Two strictly correlated electrons in a power-law cloud with a Gaussian core

In continuous three-dimensional space, two electrons have a density ρ that is the sum of a part ∝ exp(−r²), holding 0.25, and a part ∝ (1 + r²/16)⁻⁴, holding 1.75. Pairs at distance d repel with w = exp(−d/2)/d. V is the least mean repulsion of any plan, a joint distribution of the two positions with density ρ.

Bounds on the repulsion are rounded outwards (lower ones down, upper ones up). Gaps come from the printed numbers.

The distance is at most r₁ + r₂, with equality on opposite sides of the centre. Its mean is therefore at most ∫rρ ≈ 0.25·1.128 + 1.75·3.395 ≈ 6.223, and as w is falling and convex, V ≥ w(∫rρ) ≥ 0.00715. Convexity also makes it best to match small radii with large ones, since swapping partners brings two distances closer together whenever one pair has both larger radii. With N(r) the mean number within r, the optimal plan has N(r₁) = t and N(r₂) = 2 − t, for t uniform in (0, 1). The two radii meet at r = 2.67.

To bound its energy, cut t into K equal slices. Since w is convex, a pair's mean repulsion in a slice is at least w at its mean distance (Jensen), and at most the chord of w there, drawn across all distances that the positions' ranges allow (w at the least, if they are unbounded). For K = 5, with the chords from unrounded radii:
t | inner radius | outer radius | mean distance | repulsion ≥ | ≤
0 to 0.2 | 0 to 1.03 | 5.65 to ∞ | 0.734 + 7.72 | 0.00172 | 0.01049
0.2 to 0.4 | 1.03 to 1.45 | 4.41 to 5.65 | 1.243 + 4.960 | 0.00725 | 0.00840
0.4 to 0.6 | 1.45 to 1.84 | 3.68 to 4.41 | 1.65 + 4.02 | 0.01035 | 0.01117
0.6 to 0.8 | 1.84 to 2.25 | 3.13 to 3.68 | 2.0452 + 3.3960 | 0.01209 | 0.01280
0.8 to 1 | 2.25 to 2.67 | 2.67 to 3.13 | 2.456 + 2.896 | 0.01286 | 0.01351

Averaging over the slices, with the last upper bound standing for V in gap/V:
K | V ≥ | V ≤ | gap/V | time
1 | 0.00715 | 0.09862 | 1008% | <0.01 s
2 | 0.00821 | 0.02507 | 186% | <0.01 s
5 | 0.008854 | 0.011274 | 27% | 0.01 s
20 | 0.009053 | 0.009196 | 1.6% | 0.04 s
100 | 0.0090710 | 0.0090763 | 0.058% | 0.2 s
500 | 0.009071832 | 0.009072027 | 0.0021% | 1 s

The dual certificate is the Kantorovich potential u, with u′(r) = w′(r + f), where f is the partner's radius, and u(∞) = 0. Then u(r₁) + u(r₂) − w(d) is greatest on the plan, where it equals 0.03868, so V = ∫ρu − 0.03868. Uncertified values:
r | N(r) | f | w(r + f) | u(r) | u(f)
0.33 | 0.010 | 12.3 | 0.00014 | 0.03868 | 0.00014
0.59 | 0.050 | 8.365 | 0.00127 | 0.03859 | 0.00137
0.91 | 0.150 | 6.174 | 0.00409 | 0.03806 | 0.00471
1.2 | 0.278 | 5.06 | 0.00698 | 0.03701 | 0.00865
1.5 | 0.426 | 4.30 | 0.00949 | 0.03536 | 0.01282
1.8 | 0.578 | 3.75 | 0.01123 | 0.03324 | 0.01668
2.1 | 0.727 | 3.317 | 0.01230 | 0.03082 | 0.02016
2.5 | 0.921 | 2.845 | 0.01292 | 0.02734 | 0.02427
2.8 | 1.059 | 2.542 | 0.01295 | 0.02467 | 0.02697
3.4 | 1.303 | 2.038 | 0.01213 | 0.01947 | 0.03134
4.4 | 1.597 | 1.454 | 0.00915 | 0.01219 | 0.03564
6.2 | 1.852 | 0.905 | 0.00403 | 0.00464 | 0.03808